An electron in a layer with image forces, an electric field and a Neumann wall: Temple and Lehmann bounds

In effective atomic units, H = −½ d²/dz² − 0.25/z + 0.02z acts in the 1D continuum region 0 < z < 6, with ψ = 0 at z = 0 and ∂ψ/∂z = 0 at z = 6. The 1/z term is the attraction to an image charge. The electric force is 0.02, towards the left wall. Enclose E, the lowest level.

Bounds, including intermediate ones, are rounded outwards (lower ones down, upper ones up). Gaps and percentages come from the printed numbers.

If E < ρ ≤ E₂, the second level, then (H − E)(H − ρ) ≥ 0. That gives Temple's E ≥ ⟨H⟩ − variance/(ρ − ⟨H⟩) whenever ⟨H⟩ < ρ. A polynomial with one node whose local energy Hψ/ψ is proved to exceed 0.254 shows that E₂ does too. Rounding down, take ρ = 0.25.

Put z = 6x and write ψ = f(x). On 0 < x < 1,
  Hf = [−25x f″ − (75 − 216x²)f]/(1800x).
The measure is dx, and f needs f(0) = 0 and f′(1) = 0. The first three basis functions are
  f₁ = 2x − x²,  Hf₁ = −1/18 + (1/24)x + (6/25)x² − (3/25)x³
  f₂ = 3x² − 2x³,  Hf₂ = −1/12 + (1/24)x + (1/12)x² + (9/25)x³ − (6/25)x⁴
  f₃ = 4x³ − 3x⁴,  Hf₃ = −(1/3)x + (1/3)x² + (1/8)x³ + (12/25)x⁴ − (9/25)x⁵
i, j | ⟨fᵢ, fⱼ⟩ | ⟨fᵢ, Hfⱼ⟩ | ⟨Hfᵢ, Hfⱼ⟩
1, 1 | 8/15 | 2627/108000 | 314333/113400000
1, 2 | 13/30 | 6323/252000 | 25313/6480000
2, 2 | 13/35 | 1483/50400 | 3139/540000
1, 3 | 38/105 | 601/25200 | 10979/2835000
2, 3 | 9/28 | 107/3600 | 152083/25200000
3, 3 | 2/7 | 16087/504000 | 3179437/415800000

Alone, f₁ has ⟨H⟩ = 2627/57600 ≈ 0.04561 and variance 0.003117. Subtracting 0.003117/0.2044 ≈ 0.01525 gives E ≥ 0.0303.
The 2×2 secular equation ε² − 0.289026ε + 0.00835035 ≈ 0 has roots 0.032560 and 0.25647 (rounded up), so E ≤ 0.032560. Lehmann's vector, which maximizes the Temple bound, is near
  f = 5f₁ − 3f₂ = 10x − 14x² + 6x³,
  Hf = −1/36 + (1/12)x + (19/20)x² − (42/25)x³ + (18/25)x⁴,
with ⟨H⟩ = 4543/138960 ≈ 0.032693 and variance 1.347e-4. Subtracting 1.347e-4/0.2173 ≈ 0.000620 gives E ≥ 0.032073.
The 3×3 secular equation ε³ − 1.11167ε² + 0.245908ε − 0.00683993 ≈ 0 has roots 0.032431, 0.25628 and 0.82297 (rounded up), so E ≤ 0.032431. Lehmann's vector is near
  f = 10f₁ − 7f₂ + f₃ = 20x − 31x² + 18x³ − 3x⁴,
  Hf = 1/36 − (5/24)x + (43/20)x² − (719/200)x³ + (54/25)x⁴ − (9/25)x⁵,
with ⟨H⟩ ≈ 0.0327006 and variance 6.441e-5. Subtracting 6.441e-5/0.2173 ≈ 0.0002964 gives E ≥ 0.032404.

More polynomials close the gap, which is given relative to Δ = E₂ − E ≈ 0.222:
functions | Ritz upper | Temple with Ritz's vector | Lehmann lower | gap/Δ | seconds
1 | 0.046 | 0.030 | 0.030 | 0.072 | 0.002
2 | 0.03256 | 0.03207 | 0.03207 | 0.0022 | 0.003
3 | 0.032431 | 0.032322 | 0.032406 | 1.1e-4 | 0.004
4 | 0.032428 | 0.032393 | 0.032409 | 8.6e-5 | 0.005
6 | 0.03242650984 | 0.03242650774 | 0.03242650892 | 4.1e-9 | 0.007

At ρ = 0.25, raising the lower bound from 0.032406 to 0.03242650892 closes 82% of the 3-function gap.

The lowest level of H + gz is concave in g, with slope ⟨z⟩. Local-energy bounds put it above 0.035880 at g = 0.001, above 0.028954 at g = −0.001 and below 0.032427 at g = 0. The two chords give 3.453 ≤ ⟨z⟩ ≤ 3.473.